Onsager's bound for Cf¹⁵⁺

In atomic units and in the continuum, 83 electrons around a fixed charge 98 have H = Σ (pᵢ²/2 − 98/rᵢ) + Σ 1/rᵢⱼ, with 3403 pairs. Bound the lowest energy E.

Final and intermediate bounds are rounded outwards (lower ones down, upper ones up), with their coefficients rounded in the safe direction. Gaps and percentages come from the printed numbers.

1. Bare shells. The repulsion is positive and can be dropped. The levels −4802/n², with 2n² places each, fill as 2, 8, 18, 32, 23, so E ≥ −4802·(2 + 8/4 + 18/9 + 32/16 + 23/25) ≥ −42840.

2. Screened shells. Let v = δ/(e^(δr) − 1). Lowering the centrifugal 1/r² to v² + δv makes −98v solvable (Eckart), with levels −(98/n − nδ/2)²/2 for all ℓ < n. Once n²δ ≥ 196 a level counts as 0, which is higher. Their filled sum is at least
S = −(98 − δ/2)² − 4(49 − δ)² − 9(98/3 − 3δ/2)² − 16(49/2 − 2δ)² = −38416 + 2940δ − 177δ²/2, if δ ≥ 7.84, which unbinds n = 5 and leaves 23 of the 83 at zero energy.
A cloud with potential Q(1/r − v) turns p²/2 − 98/r into Q/98 of the screened operator plus 1 − Q/98 of the bare one, and each is filled separately.

3. Onsager's inequality. The kernel (1 − e^(−μr))/r < 1/r is positive definite, and completing its square about a potential u(r)/r with u(0) = 0 gives Σ 1/rᵢⱼ ≥ Σ u(rᵢ)/rᵢ − ½∫(u′² + u″²/μ²)dr − 83μ/2. For u = Q(1 − rv) the integral term is Q²(δ + δ³/(5μ²))(15 − π²)/36, and (15 − π²)/36 < 1/7. The best μ/δ is near (4Q²/2905)^(1/3). Here and below, the rows show the best Q from a scan of integers, and a few others.
Q = 41, μ = 1.3δ: E ≥ (41/98)S − (57/98)·42840 − (1681/7 + 1681/(35·1.3²) + 83·1.3/2)δ ≥ −40990 + 907.4δ − 37.03δ², at least −35440 for δ = 12.
Q = 62, μ = 1.7δ: E ≥ (31/49)S − (18/49)·42840 − (3844/7 + 3844/(35·1.7²) + 83·1.7/2)δ ≥ −40050 + 1202δ − 55.99δ², at least −33610 for δ = 11.
Q = 83, μ = 2.1δ: E ≥ (83/98)S − (15/98)·42840 − (6889/7 + 6889/(35·2.1²) + 83·2.1/2)δ ≥ −39100 + 1374δ − 74.96δ², at least −32810 for δ = 9.2.
Q = 94, μ = 2.3δ: E ≥ (47/49)S − (2/49)·42840 − (8836/7 + 8836/(35·2.3²) + 83·2.3/2)δ ≥ −38600 + 1414δ − 84.89δ², at least −32720 for δ = 8.3.

4. A trial state. For this bound, take the filling 1s² 2p⁶ 2s² 3d¹⁰ 3s² 3p⁶ 4f¹⁴ 4s² 4p⁶ 4d¹⁰ 5g¹⁸ 5s² 5p³, which needn't be the atom's own. Average over determinants and drop exchange. By Newton's theorem each pair repels by at most ⟨1/r⟩ of its later member, so each subshell sees a point charge Z* and can be hydrogenic. Within a nodeless one there is a further factor 1 − C(4n, 2n)/16ⁿ, at most 5/8 for 1s, 0.73 for 2p, 0.78 for 3d, 0.81 for 4f and 0.83 for 5g. Some combination of hydrogenic 2p, 3p, 4p and 5p is orthogonal to the 2p, 3p and 4p already chosen, and serves as 5p with energy at most −Z*²/50; likewise for 2s, 3s, 3p, 4s, 4p, 4d and 5s.
1s²: Z* = 98 − 5/16 = 97.6875, energy −2·97.6875²/2 ≤ −9542
2p⁶: Z* = 98 − 2 − 2.5·0.73 = 94.175, energy −6·94.175²/8 ≤ −6651
2s²: Z* = 98 − 8 − 0.5 = 89.5, energy −2·89.5²/8 ≤ −2002
3d¹⁰: Z* = 98 − 10 − 4.5·0.78 = 84.49, energy −10·84.49²/18 ≤ −3965
3s²: Z* = 98 − 20 − 0.5 = 77.5, energy −2·77.5²/18 ≤ −667
3p⁶: Z* = 98 − 22 − 2.5 = 73.5, energy −6·73.5²/18 ≤ −1800
4f¹⁴: Z* = 98 − 28 − 6.5·0.81 = 64.735, energy −14·64.735²/32 ≤ −1833
4s²: Z* = 98 − 42 − 0.5 = 55.5, energy −2·55.5²/32 ≤ −192
4p⁶: Z* = 98 − 44 − 2.5 = 51.5, energy −6·51.5²/32 ≤ −497
4d¹⁰: Z* = 98 − 50 − 4.5 = 43.5, energy −10·43.5²/32 ≤ −591
5g¹⁸: Z* = 98 − 60 − 8.5·0.83 = 30.945, energy −18·30.945²/50 ≤ −344
5s²: Z* = 98 − 78 − 0.5 = 19.5, energy −2·19.5²/50 ≤ −15
5p³: Z* = 98 − 80 − 1 = 17, energy −3·17²/50 ≤ −17
The sum is −28116, and rounding up, E ≤ −28110.

Result: −32720 ≤ E ≤ −28110. Relative to the trial state's total binding, 28110, the gaps are 52.4% (no repulsion) and 16.4% (Onsager). Screening with Q = 94 closes 68.7% of the first gap.

Uncertified slack: at Q = 94 and δ = 8.3 the true one-particle levels are 1s² −4420, 2s² −843, 2p⁶ −838, 3s² −218, 3p⁶ −213, 3d¹⁰ −202, 4s² −42, 4p⁶ −37, 4d¹⁰ −29, 4f¹⁴ −15, 5s² −3.5, 5p⁶ −2.2, 6s² −1.2, 5d¹⁰ −0.93, 6p³ −0.92. They sum to about −20129, against (47/49)S − (2/49)·42840 ≈ −21038, so step 2 loses 909. A numerical mean field with exchange gives −29754, which is 1644 below the trial bound. That leaves 2057 of the gap 4610 to Onsager's step and that estimate's own error.

Rescaling step 1 shows that a state with kinetic energy T has a nuclear attraction of at most 2√(42840T). In the state of energy E, T = −E ≥ 28110 by the virial theorem, and the repulsion is the attraction less 2T. That falls with T here, so ⟨Σ 1/rᵢⱼ⟩ ≤ 2√(42840·28110) − 2·28110 ≤ 13200.

Second case. Onsager's bound for Cn²⁹⁺. 83 electrons around a fixed charge 112 have H = Σ (pᵢ²/2 − 112/rᵢ) + Σ 1/rᵢⱼ, with 3403 pairs.

1. Bare shells. The levels −6272/n², with 2n² places each, fill as 2, 8, 18, 32, 23, so E ≥ −6272·(2 + 8/4 + 18/9 + 32/16 + 23/25) ≥ −55950.

2. Screened shells. Their filled sum is at least
S = −(112 − δ/2)² − 4(56 − δ)² − 9(112/3 − 3δ/2)² − 16(28 − 2δ)² = −50176 + 3360δ − 177δ²/2, if δ ≥ 8.96, which unbinds n = 5 and leaves 23 of the 83 at zero energy.

3. Onsager's inequality. The kernel (1 − e^(−μr))/r < 1/r is positive definite, and completing its square about a potential u(r)/r with u(0) = 0 gives Σ 1/rᵢⱼ ≥ Σ u(rᵢ)/rᵢ − ½∫(u′² + u″²/μ²)dr − 83μ/2. The best μ/δ is near (4Q²/2905)^(1/3).
Q = 41, μ = 1.3δ: E ≥ (41/112)S − (71/112)·55950 − (1681/7 + 1681/(35·1.3²) + 83·1.3/2)δ ≥ −53840 + 907.4δ − 32.40δ², at least −47490 for δ = 14.
Q = 62, μ = 1.7δ: E ≥ (31/56)S − (25/56)·55950 − (3844/7 + 3844/(35·1.7²) + 83·1.7/2)δ ≥ −52760 + 1202δ − 49.00δ², at least −45400 for δ = 12.
Q = 83, μ = 2.1δ: E ≥ (83/112)S − (29/112)·55950 − (6889/7 + 6889/(35·2.1²) + 83·2.1/2)δ ≥ −51680 + 1374δ − 65.59δ², at least −44500 for δ = 10.
Q = 93, μ = 2.3δ: E ≥ (93/112)S − (19/112)·55950 − (8649/7 + 8649/(35·2.3²) + 83·2.3/2)δ ≥ −51160 + 1412δ − 73.49δ², at least −44380 for δ = 9.6.

4. A trial state.
1s²: Z* = 112 − 5/16 = 111.6875, energy −2·111.6875²/2 ≤ −12474
2p⁶: Z* = 112 − 2 − 2.5·0.73 = 108.175, energy −6·108.175²/8 ≤ −8776
2s²: Z* = 112 − 8 − 0.5 = 103.5, energy −2·103.5²/8 ≤ −2678
3d¹⁰: Z* = 112 − 10 − 4.5·0.78 = 98.49, energy −10·98.49²/18 ≤ −5389
3s²: Z* = 112 − 20 − 0.5 = 91.5, energy −2·91.5²/18 ≤ −930
3p⁶: Z* = 112 − 22 − 2.5 = 87.5, energy −6·87.5²/18 ≤ −2552
4f¹⁴: Z* = 112 − 28 − 6.5·0.81 = 78.735, energy −14·78.735²/32 ≤ −2712
4s²: Z* = 112 − 42 − 0.5 = 69.5, energy −2·69.5²/32 ≤ −301
4p⁶: Z* = 112 − 44 − 2.5 = 65.5, energy −6·65.5²/32 ≤ −804
4d¹⁰: Z* = 112 − 50 − 4.5 = 57.5, energy −10·57.5²/32 ≤ −1033
5g¹⁸: Z* = 112 − 60 − 8.5·0.83 = 44.945, energy −18·44.945²/50 ≤ −727
5s²: Z* = 112 − 78 − 0.5 = 33.5, energy −2·33.5²/50 ≤ −44
5p³: Z* = 112 − 80 − 1 = 31, energy −3·31²/50 ≤ −57
The sum is −38477, and rounding up, E ≤ −38470.

Result: −44380 ≤ E ≤ −38470. Relative to the trial state's total binding, 38470, the gaps are 45.4% (no repulsion) and 15.4% (Onsager). Screening with Q = 93 closes 66.2% of the first gap.

Uncertified slack: at Q = 93 and δ = 9.6 the true one-particle levels are 1s² −5835, 2s² −1160, 2p⁶ −1154, 3s² −336, 3p⁶ −330, 3d¹⁰ −318, 4s² −96, 4p⁶ −91, 4d¹⁰ −81, 4f¹⁴ −64, 5s² −29, 5p⁶ −26, 5d¹⁰ −21, 6s² −14, 5f³ −14. They sum to about −29684, against (93/112)S − (19/112)·55950 ≈ −31144, so step 2 loses 1460. A numerical mean field with exchange gives −40601, which is 2131 below the trial bound. That leaves 2319 of the gap 5910 to Onsager's step and that estimate's own error.